Bounds on the pair-binding energy of a 12-site piece of the square lattice in the attractive Hubbard model

The sites, with one orbital each, lie on a square grid:

 1   2   3   4
 5   6   7   8
 9  10  11  12

The 17 nearest-neighbour bonds are 1–2–3–4, 5–6–7–8, 9–10–11–12, 1–5, 2–6, 3–7, 4–8, 5–9, 6–10, 7–11 and 8–12. The Hamiltonian is H = −Σ tᵢⱼhᵢⱼ + U Σ nᵢ↑nᵢ↓, where hᵢⱼ = Σσ (c†ᵢσ cⱼσ + h.c.) hops along a bond. The hopping tᵢⱼ is 0.5 on the diagonals 1–6, 2–5, 2–7, 3–6, 3–8, 4–7, 5–10, 6–9, 6–11, 7–10, 7–12 and 8–11, and 1 on the other bonds, with U = −6.

E(N) is the lowest energy of this finite lattice model with N electrons and any spin. We bound Δ = E(12) + E(10) − 2E(11).

Bounds are rounded outwards (lower ones down, upper ones up). Differences and percentages come from the printed numbers.

The one-electron levels are −4.1764, −2.4693, −1.6180, −0.6180, −0.3592, 0.6180, 0.9403, 1.2332, 1.3479, 1.5952, 1.6180 and 1.8881, so 11 free electrons leave an open shell, with one in the orbital at 0.6180. Site by site, the frontier orbital is (0.43, −0.26, −0.26, 0.43, 0, 0, 0, 0, −0.43, 0.26, 0.26, −0.43) at 0.6180.

energy | N = 10 | N = 11 | N = 12 | second difference
free electrons | −18.4818 | −17.8638 | −17.2458 | 0.0000
least interaction energy | −30 | −30 | −36 | −6
best determinant found (upper bounds) | −35.235 | −37.051 | −41.202 | −2.335
Lanczos vector (upper bounds) | −37.231 | −38.753 | −42.821 | −2.546

The Lanczos vectors have spins 0, 1/2 and 0. To prove Δ < 0, a lower bound on E(11) must exceed the mean of its neighbours' upper bounds, −40.026. For each N we minimize ⟨H⟩ over moments for which ⟨A†B⟩ is a positive semidefinite matrix and ⟨A†(Σnᵢ − N)⟩ = 0, averaging over the four permutations of the sites that preserve H, and verify the dual solution in interval arithmetic. For N = 11 every multiplet has a member with total Sᶻ = ½, so that is fixed too. Rung 0 draws A and B from 1, cᵢσ, nᵢ, nᵢ↑nᵢ↓, cᵢ↑cᵢ↓ and the spins Sᵢ, and each later rung adds a family, all together with adjoints, spin-rotated images and i ↔ j.

rung | added | most moments | seconds | E(10) ≥ | E(11) ≥ | E(12) ≥ | Δ ≥ | Δ ≤
0 | – | 274 | 0.3 | −48.482 | −47.864 | −53.246 | −24.222 | 15.676
1 | nᵢ↓cᵢ↑ on the 12 sites | 390 | 0.3 | −38.881 | −40.859 | −44.677 | −6.052 | 1.666
2 | c†ⱼ↓cᵢ↑cᵢ↓ on the 17 nearest-neighbour bonds | 1008 | 2.6 | −38.749 | −40.670 | −44.460 | −5.703 | 1.288
3 | nᵢcⱼ↑ on the 17 nearest-neighbour bonds | 2052 | 12 | −38.118 | −40.020 | −43.602 | −4.214 | −0.012
4 | c†ᵢσ cⱼσ′ and cᵢσ cⱼσ′ on the 17 nearest-neighbour bonds | 2942 | 18 | −38.111 | −40.017 | −43.598 | −4.203 | −0.018
5 | Sᶻᵢcⱼ↑ + S⁻ᵢcⱼ↓ on the 17 nearest-neighbour bonds | 4386 | 37 | −37.988 | −39.890 | −43.490 | −3.972 | −0.272

Rung 3 is the first to prove Δ < 0, so no chemical potential makes N = 11 the ground state. Moving one electron between two separate copies that hold 11 each lowers their total energy by 0.272 to 3.972. The last brackets on the three energies are 0.757, 1.137 and 0.669 wide, which makes that on Δ 3.700 wide, or 145% of the trial states' |Δ|.

Rung 4 gives these bounds when it is told less about the sector. With only the mean number fixed, it admits an equal mixture of 10 and 12 electrons, so no list of operators could prove Δ < 0.

rung 4 with | E(10) ≥ | E(11) ≥ | E(12) ≥ | Δ ≥ | Δ ≤
no condition on Sᶻ | −38.111 | −40.905 | −43.598 | −4.203 | 1.758
only ⟨Σnᵢ⟩ = N | −38.113 | −40.905 | −43.598 | −4.205 | 1.758

These are some of the last rung's uncertified moments, with the symmetry-averaged trial states' in brackets.

moment | N = 10 | N = 11 | N = 12
⟨n₁⟩ | 0.985 (1.032) | 1.139 (1.359) | 1.292 (1.365)
⟨n₂⟩ | 0.827 (0.817) | 0.880 (0.801) | 0.942 (0.930)
⟨n₅⟩ | 0.781 (0.740) | 0.814 (0.645) | 0.829 (0.768)
⟨n₆⟩ | 0.594 (0.564) | 0.648 (0.535) | 0.703 (0.641)
Σ⟨nᵢ↑nᵢ↓⟩ | 4.082 (4.044) | 4.366 (4.228) | 5.170 (5.142)

Around other electron numbers, rung 3 gives:

N | E(N) ≥ | E(N) ≤ | Δ ≥ | trial Δ | Δ ≤
7 | −27.952 | −26.868 | – | – | –
8 | −32.048 | −31.234 | 0.196 | 2.532 | 4.160
9 | −34.320 | −33.068 | −4.030 | −2.329 | 0.175
10 | −38.118 | −37.231 | 0.122 | 2.641 | 4.415
11 | −40.020 | −38.753 | −4.214 | −2.546 | −0.012
12 | −43.602 | −42.821 | 0.409 | 2.946 | 4.508
13 | −45.213 | −43.943 | −4.451 | −3.025 | −0.485
14 | −48.735 | −48.090 | 0.874 | 3.252 | 4.542
15 | −50.093 | −48.985 | – | – | –